A donor with 49 nuclei, in a field

An electron spin 1/2 has H = 400 Sᶻ + Σ A S·I (model values, MHz) with 1 × ³¹P (I = 1/2, A = 20), 12 × ²⁹Si (I = 1/2, A = 15), 12 × ²⁹Si (I = 1/2, A = 10) and 24 × ²⁹Si (I = 1/2, A = 5). Bound the lowest energy E at M = Sᶻ + Σ Iᶻ = −15, 0 and 13.

Bounds are rounded outwards (lower ones down, upper ones up), and the pieces' minima and the coefficients in Hψ/ψ are rounded down. Gains and percentages come from the printed bounds.

A star of bonds has no sign problem, so by Perron–Frobenius each group's total spin K is maximal in the lowest state, K = (1/2, 6, 6, 12). Give each a piece A S·K + βSᶻ − μm, with m = Sᶻ + Kᶻ. These sum to H − μM if Σβ = 400 + 3μ, and then E ≥ μM + the sum of their minima. Their lower Breit–Rabi levels are −A/4 − μm − ½√(A²(K+½)² + 2Aβm + β²), or AK/2 ± β/2 − μm in the stretched states m = ±(K+½). With μ = 0, β = (90, 153, 103, 54) gives E ≥ −51.098 − 124.333 − 83.377 − 58.330 = −317.138 at every M.

Barta's bound is E ≥ min Hψ/ψ for any ψ > 0, with the off-diagonal elements made negative. View a group as 2K qubits with n up, and take ψ = Π zⁿ. To the diagonal energy, flip-flops add −Σ|A|z(2K − n)/2 with the electron up, and −Σ|A|n/(2z) with it down.

M = −15. The basis state Sᶻ = −1/2, Kᶻ = (1/2, 3, −6, −12) gives E ≤ −(400 + 20×1/2 + 15×3 − 10×6 − 5×12)/2 = −167.5. With μ = −6.4 the minima are:
  A = 20, β = 29, at m = 0: −5 − ½√(20² + 29²) ≥ −22.614
  A = 15, β = 147, at m = −1/2: −3.75 − 3.2 − ½√(97.5² − 2205 + 147²) ≥ −91.966
  A = 10, β = 112.8, at m = −9/2: −2.5 − 28.8 − ½√(65² − 10152 + 112.8²) ≥ −72.522
  A = 5, β = 92, at m = −23/2: −1.25 − 73.6 − ½√(62.5² − 10580 + 92²) ≥ −96.006
So E ≥ −22.614 − 91.966 − 72.522 − 96.006 + 96 = −187.108. With z = (3, 2.4, 0.89, 0.31), Hψ/ψ is at least:
  electron up, Σn = 9: −228 + 40n₁ + 25.5n₂ + 9.45n₃ + 3.275n₄, least at (0, 0, 0, 9): −198.525
  electron down, Σn = 10: −90 − 13.334n₁ − 10.625n₂ − 10.618n₃ − 10.565n₄, least at (1, 9, 0, 0): −198.959
So E ≥ −198.959 by Barta. Diagonalizing 221 states certifies [−180.3295, −180.3294], with ⟨Kᶻ⟩ ≈ (0.26, 0.76, −3.98, −11.59).

M = 0. The basis state Sᶻ = −1/2, Kᶻ = (1/2, 6, 6, −12) gives E ≤ −(400 + 20×1/2 + 15×6 + 10×6 − 5×12)/2 = −250. With μ = −3.5 the minima are:
  A = 20, β = 52, at m = 0: −5 − ½√(20² + 52²) ≥ −32.857
  A = 15, β = 76.5, at m = 11/2: −3.75 + 19.25 − ½√(97.5² + 12622.5 + 76.5²) ≥ −68.138
  A = 10, β = 109, at m = 7/2: −2.5 + 12.25 − ½√(65² + 7630 + 109²) ≥ −67.283
  A = 5, β = 152, at m = −21/2: −1.25 − 36.75 − ½√(62.5² − 15960 + 152²) ≥ −90.561
So E ≥ −32.857 − 68.138 − 67.283 − 90.561 = −258.839. With z = (2.85, 2.85, 2.85, 1), Hψ/ψ is at least:
  electron up, Σn = 24: −426 + 38.5n₁ + 28.875n₂ + 19.25n₃ + 5n₄, least at (0, 0, 0, 24): −306
  electron down, Σn = 25: −90 − 13.509n₁ − 10.132n₂ − 6.755n₃ − 5n₄, least at (1, 12, 12, 0): −306.153
So E ≥ −306.153 by Barta. Diagonalizing 674 states certifies [−252.711, −252.710], with ⟨Kᶻ⟩ ≈ (0.49, 5.79, 5.54, −11.33).

M = 13. The basis state Sᶻ = −1/2, Kᶻ = (1/2, 6, 6, 1) gives E ≤ −(400 + 20×1/2 + 15×6 + 10×6 + 5×1)/2 = −282.5. With μ = −2.3 the minima are:
  A = 20, β = 64.1, at m = 0: −5 − ½√(20² + 64.1²) ≥ −38.574
  A = 15, β = 83, at m = 11/2: −3.75 + 12.65 − ½√(97.5² + 13695 + 83²) ≥ −77.833
  A = 10, β = 56, at m = 11/2: −2.5 + 12.65 − ½√(65² + 6160 + 56²) ≥ −47.990
  A = 5, β = 190, at m = 3/2: −1.25 + 3.45 − ½√(62.5² + 2850 + 190²) ≥ −101.309
So E ≥ −38.574 − 77.833 − 47.990 − 101.309 − 29.9 = −295.606. With z = (4.6, 5.8, 9.2, 19), Hψ/ψ is at least:
  electron up, Σn = 37: −2170 + 56n₁ + 51n₂ + 51n₃ + 50n₄, least at (0, 12, 1, 24): −307
  electron down, Σn = 38: −90 − 12.174n₁ − 8.794n₂ − 5.544n₃ − 2.632n₄, least at (1, 12, 12, 13): −308.446
So E ≥ −308.446 by Barta. Diagonalizing 313 states certifies [−287.503, −287.502], with ⟨Kᶻ⟩ ≈ (0.48, 5.77, 5.62, 1.61).

Each bound's distance from the upper end of E's enclosure, relative to that end's gain below the basis state. The last two bounds optimize a log ψ that is quadratic in the n's:
M | gain | pieces | Barta | quadratic, lower | quadratic, upper
−15 | 12.8294 | 53% | 145% | −180.64 (2.4%) | −180.3264 (0.023%)
0 | 2.71 | 226% | 1972% | −255.78 (113%) | −252.645 (2.4%)
13 | 5.002 | 162% | 419% | −290.70 (64%) | −287.457 (0.90%)